Four protons in the 0h9/2 shell with an attraction in J = 2 pairs alone: bounds on the lowest I = 0 level

Four protons occupy one j = 9/2 orbit, a finite basis of 10 states. In MeV,
H = −n₂,
where n_J counts the pairs of angular momentum J = 0, 2, …, 8. The lowest level thus has as many J = 2 pairs as its quantum numbers permit. Bound E, the lowest of the two levels with total spin I = 0.

After allowing for any numerical error, bounds are rounded outwards (lower ones down, upper ones up). Gaps and percentages come from the printed numbers.

⟨H⟩ depends only on the mean n_J ≥ 0, so minimizing it under any conditions that every state obeys bounds E from below. There are 4·3/2 = 6 pairs, so E ≥ 6·(−1) = −6. Written as a sum over pairs, I² fixes X = 6 n₂ + 20 n₄ + 42 n₆ + 72 n₈ at I(I + 1) + 4·2·j(j + 1) = 198. These sum rules give −3.55, at n₂ = 39/11 and n₈ = 27/11.

The square of the rank-k multipole operator (k = 2, …, 9) can't be negative. Recoupled into pairs, it is G_k = 4 + 2 Σ R_k(J) n_J ≥ 0, with R_k(J) = −10{9/2 9/2 J; 9/2 9/2 k} (a 6j symbol). With v particles unpaired (the seniority), the quasi-spin Casimir gives n₀ = (4 − v)(8 − v)/20. The levels divide into 1 with v = 0 and 1 with v = 4, so n₀ ≤ 8/5.

Of these 9 inequalities the minimum violates one. Each step imposes the violated one that raises the bound most. Bounds come from the unrounded minima.
1. G₃ = 4 − (858 n₀ + 299 n₂ − 347 n₄ − 160 n₆ + 420 n₈)/429 is −0.874 there. Imposing G₃ ≥ 0 gives E ≥ −3.23, at n₂ = 248/77, n₆ = 5/7 and n₈ = 159/77.
2. G₆ = 4 + (858 n₀ − 416 n₂ + 328 n₄ − 365 n₆ − 75 n₈)/429 is −0.0919 there. Imposing G₆ ≥ 0 gives E ≥ −3.22, at n₂ ≈ 3.211, n₄ ≈ 0.04670, n₆ = 36/55 and n₈ ≈ 2.088.
Now all 9 hold. The linear program's multipliers give a certificate, in which no term after the first is negative in this sector. Using Σ n_J = 6,
H = −1095/341 + (1775/1364) n₀ + (247/620) G₃ + (13/124) G₆ + (29/1860) (X − 198) ≥ −1095/341.
Leaving out one group at a time, the linear program falls to −3.55 without the odd-rank G_k and to −3.23 without the even-rank G_k, and can spare seniority.

Trial states in this sector bound E from above. The one of seniority 0, with n_J ≈ 1.60, 0.50, 0.90, 1.30, 1.70, gives E ≤ −0.49. One of greatest G₂, with n_J ≈ 1.50, 0.33, 1.73, 0.47, 1.97, gives E ≤ −0.33. The best I = 0 vector in 18 determinants (30 ms), with n_J ≈ 1.15, 0.70, 0.002, 3.51, 0.65, gives E ≤ −0.69. The best vector's excess of 2.53 MeV over −3.22 comes from the certificate's terms (multiplier times value in the unrounded state), led by (1775/1364)·1.15 for n₀ (59%), (247/620)·1.90 for G₃ (30%) and (13/124)·2.52 for G₆ (10%). The other 1% is rounding.

For O of the form a†a†a† (T1) or a†a†a (T2), the three-body terms of O†O + OO† ≥ 0 cancel, which leaves 22 matrix conditions on the n_J, of size ≤ 5. Step 2 violates eleven, above all T2 at rank 15/2. That one implies 119 n₀ − 111 n₂ + 228 n₄ − 15 n₆ + 35 n₈ ≥ 0, where step 2 has −283, and this cut alone gives −2.76. With all 22, a minimum (uncertified) has n_J ≈ 0.00, 2.16, 0.99, 1.34, 1.51.
conditions | E ≥ | gap | time
sum rules | −3.55 | 286% | <1 ms
linear program | −3.22 | 253% | <1 ms
+ T1 | −2.75 | 206% | 20 ms
+ T2 | −2.16 | 147% | 40 ms
Gaps to the upper bound are shares of the 1 MeV spread of the pair energies. So −2.16 ≤ E ≤ −0.69 MeV, with the lower bound from the T2 row, whose own certificate isn't printed.

Adding ⟨H⟩ ≤ −0.69 and extremizing each n_J encloses its mean in the true lowest state.
J | linear program | + T1, T2
0 | 0.00 to 1.60 | 0.00 to 1.49
2 | 0.69 to 3.22 | 0.69 to 2.16
4 | 0.00 to 3.49 | 0.00 to 2.96
6 | 0.00 to 4.62 | 0.05 to 4.18
8 | 0.00 to 2.34 | 0.10 to 2.03